Which solvable potential comes closest to a spiked oscillator?

In the continuum in three dimensions, H = −∇² + V(r) (ħ = 1, mass ½), with V(r) = r² + 10/r^(3/2). With n radial nodes, bound the levels (n = 1, ℓ = 2), (n = 0, ℓ = 4), (n = 3, ℓ = 0) and (n = 2, ℓ = 3) by pointwise comparison with solvable potentials. Errors, in brackets, are relative to the kinetic energy.

Bounds are rounded outwards (lower ones down, upper ones up). Errors and the gap come from the printed numbers.

Let U be V plus the centrifugal term. If U − W ≥ c everywhere, min–max puts each level above c plus W's level, and U − W ≤ c puts it below. Each c is proved in interval arithmetic, for rounded parameters. Only some of the forms tried are listed. On each side the last is the best, leaving aside any that barely improves on a simpler one. Errors are measured from the middle of the node count's interval.

For n = 1, ℓ = 2, U = r² + 10/r^(3/2) + 6/r², and a validated node count gives 14.881 < E < 14.882, with a kinetic energy near 4.50.
- The oscillator form, W = s(s − 1)/r² + b²r², has the level b(4n + 2s + 1). With s = 3 and b = 0.852: W = 6/r² + 0.725904r² and U − W ≥ 4.237, tightest at r ≈ 2.6. Adding 0.852·11 ≈ 9.372 gives E ≥ 13.60 (28%).
- The Morse form, W = α²b²(e^(−2α(r − s)) − 2e^(−α(r − s))), has the level −α²(b − n − ½)² if b > n + ½, on the whole line, which only lowers it. With α = 0.39, s = 2.04 and b = 13.8: W = 28.965924[e^(−0.78(r − 2.04)) − 2e^(−0.39(r − 2.04))] and U − W ≥ 37.692, tightest at r ≈ 1.4 and 3.2. Adding −(0.39·12.3)² ≈ −23.011 gives E ≥ 14.68 (4.5%).
- From below, the search found no gain from moving s away from 3 in the oscillator form.
- Pseudoharmonic, with s = 4.62 and b = 1: W = 16.7244/r² + r² and U − W ≤ 0.856, tightest at r ≈ 2.0. Adding 1·14.24 ≈ 14.240 gives E ≤ 15.10 (4.9%).
- The trigonometric Rosen–Morse form, W = s(s − 1)α²/sin²(αr) − bα cot(αr), has the level −b²/(2n + 2s)² + α²(n + s)² inside a wall at π/α. With α = 0.53, s = 5.46 and b = 14.8: W = 6.84036444/sin²(0.53r) − 7.844 cot(0.53r) and U − W ≤ 4.639, tightest at r ≈ 1.4 and 3.2. Adding 3.4238² − (14.8/12.92)² ≈ 10.410 gives E ≤ 15.05 (3.7%).
The gap is 8.2%. This is how far the two best curves lie from U:
r | 1 | 1.5 | 2.8 | 3.4 | 3.9
probability inside r | 2% | 17% | 51% | 86% | 98%
Morse, below | 1.027 | 0.042 | 0.108 | 0.040 | 0.468
trigonometric Rosen–Morse, above | 1.017 | 0.007 | 0.109 | 0.031 | 0.828

For n = 0, ℓ = 4, U = r² + 10/r^(3/2) + 20/r², and a validated node count gives 13.9162 < E < 13.9163, with a kinetic energy near 4.59.
- Oscillator, with s = 5 and b = 0.842: W = 20/r² + 0.708964r² and U − W ≥ 4.347, tightest at r ≈ 2.5. Adding 0.842·11 ≈ 9.262 gives E ≥ 13.60 (6.9%).
- Morse, with α = 0.38, s = 2.37 and b = 13.8: W = 27.499536[e^(−0.76(r − 2.37)) − 2e^(−0.38(r − 2.37))] and U − W ≥ 39.3974, tightest at r ≈ 2.9. Adding −(0.38·13.3)² ≈ −25.5429 gives E ≥ 13.854 (1.4%).
- Pseudoharmonic, with s = 6.14 and b = 1: W = 31.5596/r² + r² and U − W ≤ 0.6829, tightest at r ≈ 2.4. Adding 1·13.28 ≈ 13.2800 gives E ≤ 13.963 (1.0%).
- Trigonometric Rosen–Morse, with α = 0.48, s = 7.39 and b = 21.1: W = 10.87997184/sin²(0.48r) − 10.128 cot(0.48r) and U − W ≤ 3.4135, tightest at r ≈ 2.0 and 3.0. Adding 3.5472² − (21.1/14.78)² ≈ 10.5446 gives E ≤ 13.959 (0.93%).

For n = 3, ℓ = 0, U = r² + 10/r^(3/2), and a validated node count gives 20.818 < E < 20.819, with a kinetic energy near 6.85.
- Oscillator, with s = 1 and b = 0.902: W = 0.813604r² and U − W ≥ 3.592, tightest at r ≈ 2.9. Adding 0.902·15 ≈ 13.530 gives E ≥ 17.12 (54%).
- Morse, with α = 0.36, s = 1.85 and b = 17.1: W = 37.896336[e^(−0.72(r − 1.85)) − 2e^(−0.36(r − 1.85))] and U − W ≥ 44.031, tightest at r ≈ 0.99 and 3.7. Adding −(0.36·13.6)² ≈ −23.971 gives E ≥ 20.06 (11%).
- Trigonometric Rosen–Morse, with α = 0.5, s = 4.75 and b = 17.5: W = 4.453125/sin²(0.5r) − 8.75 cot(0.5r) and U − W ≤ 7.878, tightest at r ≈ 1.2 and 4.0. Adding 3.875² − (17.5/15.5)² ≈ 13.741 gives E ≤ 21.62 (12%).
- Pseudoharmonic, with s = 3.7 and b = 1: W = 9.99/r² + r² and U − W ≤ 1.058, tightest at r ≈ 1.8. Adding 1·20.4 ≈ 20.400 gives E ≤ 21.46 (9.4%).

For n = 2, ℓ = 3, U = r² + 10/r^(3/2) + 12/r², and a validated node count gives 20.188 < E < 20.189, with a kinetic energy near 7.55.
- Oscillator, with s = 4 and b = 0.917: W = 12/r² + 0.840889r² and U − W ≥ 3.356, tightest at r ≈ 3.0. Adding 0.917·17 ≈ 15.589 gives E ≥ 18.94 (17%).
- Morse, with α = 0.35, s = 2.23 and b = 17.7: W = 38.378025[e^(−0.7(r − 2.23)) − 2e^(−0.35(r − 2.23))] and U − W ≥ 48.131, tightest at r ≈ 1.4 and 3.8. Adding −(0.35·15.2)² ≈ −28.302 gives E ≥ 19.82 (4.9%).
- Trigonometric Rosen–Morse, with α = 0.46, s = 6.66 and b = 23.5: W = 7.97638896/sin²(0.46r) − 10.81 cot(0.46r) and U − W ≤ 6.458, tightest at r ≈ 1.5 and 3.9. Adding 3.9836² − (23.5/17.32)² ≈ 14.028 gives E ≤ 20.49 (4.0%).
- Pseudoharmonic, with s = 5.33 and b = 1: W = 23.0789/r² + r² and U − W ≤ 0.776, tightest at r ≈ 2.2. Adding 1·19.66 ≈ 19.660 gives E ≤ 20.44 (3.3%).

By these comparisons, the step from (n = 0, ℓ = 4) up to (n = 1, ℓ = 2) is between 0.72 and 1.20, which proves their order.